Is there a gap in a qubit chain with the moves 0111 ↔ 1011 and 1101 ↔ 1110?

Each site of an infinite chain has the states |0⟩, |1⟩, and H = Σhᵢ, where hᵢ acts on 4 consecutive sites as P₁ + P₂ + P₃, with orthogonal projectors on
P₁: 2|0111⟩ + 3|1011⟩
P₂: |1101⟩ + 2|1110⟩
P₃: the span of |0011⟩, |0100⟩, |1000⟩
Bound Δ, the infimum of the positive spectrum over all finite defects and domain walls between zero-energy states.

All bounds are rounded outwards (lower ones down, upper ones up). The percentage width comes from the printed bounds, as does the percentage after “at least”, which is rounded down.

The moves conserve the count N(1). Up to period 3, the repeating patterns on which no term acts are 0, 1 and 01.

Upper bounds. H maps a finite defect in such patterns only to other shapes and positions of it, and any positive level among these is at least Δ (z is the Bloch phase per step, tried at ±1). A search of hundreds of defects for low levels gave these examples:
- …000 1 000… cannot move. On it H = 2.
- …000 111 000…, …000 1011 000… and …000 1101 000… form a closed class, which stays in place. On it 65H = [[202,30,26], [30,110,0], [26,0,208]]. Here the lowest level is at most 1.547, a root of 65x³ − 520x² + 1316x − 1032.
- …111 0 111… only hops, in steps of 1. On it 65H = 130 + 56z + 56z⁻¹. At z = −1 this is 18/65.

On 5 sites, h₁+h₂ splits the strings on which it acts into connected classes:
00011 (and 8 more with this spectrum): 1
00111 01011: [[17,6], [6,9]]/13, characteristic polynomial 13x² − 26x + 9, eigenvalues (13 − 2√13)/13, (13 + 2√13)/13
01000: 2
01101 01110 10110: [[13,26,0], [26,72,30], [0,30,45]]/65, characteristic polynomial x(65x² − 130x + 49), eigenvalues 0, (65 − 4√65)/65, (65 + 4√65)/65
01111 10111 11011 11101 11110: [[20,30,0,0,0], [30,65,30,0,0], [0,30,58,26,0], [0,0,26,65,26], [0,0,0,26,52]]/65, characteristic polynomial x(65x² − 69x + 16)(65x² − 191x + 138), eigenvalues 0, (69 − √601)/130, (69 + √601)/130, 1.28, 1.66
11010 11100: [[1,2], [2,4]]/5, eigenvalues 0, 1

On 7 sites, h₁+h₂+h₃+h₄ has these lowest classes:
0000111 0001011: [[17,6], [6,9]]/13, characteristic polynomial 13x² − 26x + 9, eigenvalues (13 − 2√13)/13, (13 + 2√13)/13
0001101 0001110 0010110 (and 2 more with this spectrum): [[78,26,0], [26,137,30], [0,30,45]]/65, characteristic polynomial 65x³ − 260x² + 289x − 90, eigenvalues 0.533, 1.10, 2.37
the 15 strings connected to 0001111: eigenvalues 0.207, 0.468, 0.551, 0.638, …
the 18 strings connected to 0011111: eigenvalues 0.193, 0.298, 0.410, 0.477, …
0110101 0111001 1011001: [[13,26,0], [26,72,30], [0,30,45]]/65, characteristic polynomial x(65x² − 130x + 49), eigenvalues 0, (65 − 4√65)/65, (65 + 4√65)/65
0111111 1011111 1101111 1110111 1111011 1111101 1111110: [[20,30,0,0,0,0,0], [30,65,30,0,0,0,0], [0,30,78,56,0,0,0], [0,0,56,130,56,0,0], [0,0,0,56,110,26,0], [0,0,0,0,26,65,26], [0,0,0,0,0,26,52]]/65, eigenvalues 0.00154, 0.322, 0.506, 1.05, …
1100111 1101011 1110011: [[85,30,0], [30,58,26], [0,26,117]]/65, characteristic polynomial (x − 2)(65x² − 130x + 49), eigenvalues (65 − 4√65)/65, (65 + 4√65)/65, 2

Lower bounds. Let εₘ be the least nonzero level of m consecutive terms with open ends. Terms more than 3 apart commute, so their products are ≥ 0, and ‖h‖ ≤ 1. Squaring the block and adding its translates, as Knabe did, then gives Δ ≥ (mεₘ − 3²)/(m − 3), which no length below makes positive. More flexibly, a semidefinite program makes Σᵢⱼhᵢhⱼ/(m − |i − j|) − γΣhᵢ/m + Y⊗1 − 1⊗Y ≥ 0 on the block, where Y acts on the excited states of m − 1 terms, within each class of strings that they connect. Over all translates Y cancels and only distant products are missing, so H² ≥ γH and Δ ≥ γ.
m | largest matrix | εₘ ≥ | in the class of | unknowns in Y | γ | seconds
4 | 18 | 0.00153 | 0111111 | 118 | 0.246 | 0.3
5 | 40 | 0.00165 | 01111111 | 414 | 0.276923 | 0.7
6 | 80 | 0.00169 | 011111111 | – | not run | 0.07
7 | 177 | 0.00171 | 0111111111 | – | not run | 0.3
8 | 333 | 0.00171 | 01111111111 | – | not run | 0.4

What mattered at m = 5. Each version of that inequality is limited by a worst block state (uncertified), whose products at distance 0, 1, … add up to about the best γ, in units of its energy. With Y = 0 it has 28, 15, 46, 9, 2% of its energy on successive terms, whereas Y forces equal shares.
version | % of its energy in the leading parts of h | products by distance | γ
Y = 0 | P₂: 50, P₁: 50 | 1.000, −0.299, −1.568, 0.500, ≈0 | none
no products beyond distance 3 | P₂: 75, P₁: 24, P₃: 1 | 1.000, −1.043, 0.659, −0.348 | 0.2682
full | P₂: 72, P₁: 28 | 1.000, −1.168, 0.889, −0.444, ≈0 | 0.276923

So 0.276923 ≤ Δ ≤ 18/65, a width of under 0.001% of the upper bound. The level ε₈ ≤ 0.00172, with 27, 10, 42, 14, 5, 2, <1, <1% of its energy on successive terms, lies at least 99% below Δ: the ends put it inside the bulk gap.